Dicke model of 20 + 50 + 20 qubits with a direct dipole coupling

Qubits with Pauli matrices X, Y, Z form groups of N = 20, 50 and 20, and Σₛ sums over group s. They couple to an untruncated mode through q = a + a† and yₛ = ΣₛXᵢ/√Nₛ. In units of a's quantum,
H = a†a + 0.125Σ₁Zᵢ + 0.25Σ₂Zᵢ + 2Σ₃Zᵢ + 0.3qy₁ + 0.3qy₂ + 0.4qy₃ + 0.1y₃².
Enclose the ground energy E over all spin sectors, and ⟨q²⟩.

Bounds are rounded outwards (lower ones down, upper ones up), and product states' energies are rounded up. Gaps come from the printed numbers.

With |A|² = A†A, a†a = |a − a†|²/4 + q²/4 − 1/2, so the commuting coordinates x = (q, y₁, y₂, y₃) have the potential xᵀKx/4, with K = [1, 0.6, 0.6, 0.8; 0.6, 0, 0, 0; 0.6, 0, 0, 0; 0.8, 0, 0, 0.4]. The qubits' splittings are Δ = 0.25, 0.5, 4. If each group were an oscillator (Holstein–Primakoff), the squared frequencies would be the eigenvalues of diag(1, 0.25, 0.5, 4)(K + diag(0, 0.25, 0.5, 4)), so z⁴ − 18.9125z³ + 20.598125z² − 0.204875z − 0.359 = 0 and z ≈ −0.121, 0.148, 1.13, 17.8. A negative root means that ⟨X⟩ = 0 is unstable at large N, so there is no estimate. A product state with ⟨X⟩ = 0.964, 0.752, 0.266, and each mode in its best Gaussian state, gives E ≤ −58.5480. Ritz's method on 4459 permutation-symmetric states about it gives E ≤ −58.6094, a gain of C ≈ 0.0614.

From below, subtract |A|²/4 for one operator A on each mode and each qubit, as if the ground state were a Gaussian in x.
For a: A = (a − a†) + 0.929q + 0.7656y₁ + 0.5177y₂ + 0.162y₃. Its commutator leaves (0.929 − 1)/2 = −0.0355.
For a qubit of group 1: A = −icY + 0.967(X − y₁/√20) + (0.0594q + 0.2321y₁ − 0.1096y₂ − 0.0024y₃)/√20. Its own X has the weight 0.967 + (0.2321 − 0.967)/20 = 0.930255, so c = 0.25/0.930255 ≈ 0.26874 makes the commutator supply 0.125Z. In the sum over the group, Σ(X − y/√N)² = N − y² and its cross terms cancel, so the group costs 20(c² + 0.967²)/4 ≤ 5.0366.
For a qubit of group 2: A = −icY + 0.8718(X − y₂/√50) + (0.1978q − 0.5395y₁ + 0.6917y₂ − 0.0075y₃)/√50. Its own X has the weight 0.8718 + (0.6917 − 0.8718)/50 = 0.868198, so c = 0.5/0.868198 ≈ 0.575905, and the cost is 50(c² + 0.8718²)/4 ≤ 13.6463.
For a qubit of group 3: A = −icY + 2.0329(X − y₃/√20) + (0.3067q − 0.06y₁ − 0.0372y₂ + 2.1227y₃)/√20. Its own X has the weight 2.0329 + (2.1227 − 2.0329)/20 = 2.03739, so c = 4/2.03739 ≈ 1.963296, and the cost is 20(c² + 2.0329²)/4 ≤ 39.9361.
Let W's rows be the linear forms in x that end each A. What is left of K is
K + diag(0, 0.967², 0.8718², 2.0329²) − WᵀW = [0.00024091, 0.00008596, 0.00015792, 0.00009597; 0.00008596, 0.00041498, 0.00002719, −0.00015441; 0.00015792, 0.00002719, 0.00017706, 0.00002175; 0.00009597, −0.00015441, 0.00002175, 0.00052111].
That is positive semidefinite, with the nonzero pivots 2.4e-4, 3.8e-4, 7.1e-5, 3.5e-4, so E ≥ −0.0355 − 5.0366 − 13.6463 − 39.9361 = −58.6545.

With more digits, and with parts of W left out:
restriction | lower bound | gap/C | time
no x in the mode's A (adiabatic) | −59.051 | 7.2 | 30 ms
W diagonal | −60.792 | 36 | 20 ms
no q in the qubits' A | −58.785 | 2.9 | 20 ms
no y in the mode's A | −59.045 | 7.1 | 20 ms
no restriction | −58.6527 | 0.71 | 20 ms

Re-optimized squares give H + 0.01q² ≥ −58.2192 and H − 0.01q² ≥ −59.1435. Subtracting E ≤ −58.6094 and dividing shows 39.02 ≤ ⟨q²⟩ ≤ 53.41 in the ground state, where a's vacuum has 1.

With one thing changed, and C taken afresh in each row:
change | product state's ⟨X⟩ | its energy | oscillator estimate | E | gap/C
mode–qubit couplings × 0.25 | 0, 0, 0 | −54.9000000 | −54.9128859 | [−54.9127782, −54.9127762] | 1.6e-4
× 0.5 | 0, 0, 0 | −54.900000 | −54.951801 | [−54.951431, −54.951372] | 0.0011
× 0.75 | 0.749, 0.337, 0.086 | −55.137 | unstable | [−55.266, −55.222] | 0.52
× 1.5 | 0.996, 0.961, 0.648 | −79.502 | unstable | [−79.591, −79.543] | 1.2
× 2 | 0.999, 0.989, 0.862 | −119.937 | unstable | [−120.016, −119.959] | 2.6
each N × 4 | 0.964, 0.752, 0.265 | −234.471 | unstable | [−234.575, −234.532] | 0.70
each N × 20 | 0.964, 0.752, 0.264 | −1172.727 | unstable | [−1172.831, −1172.788] | 0.70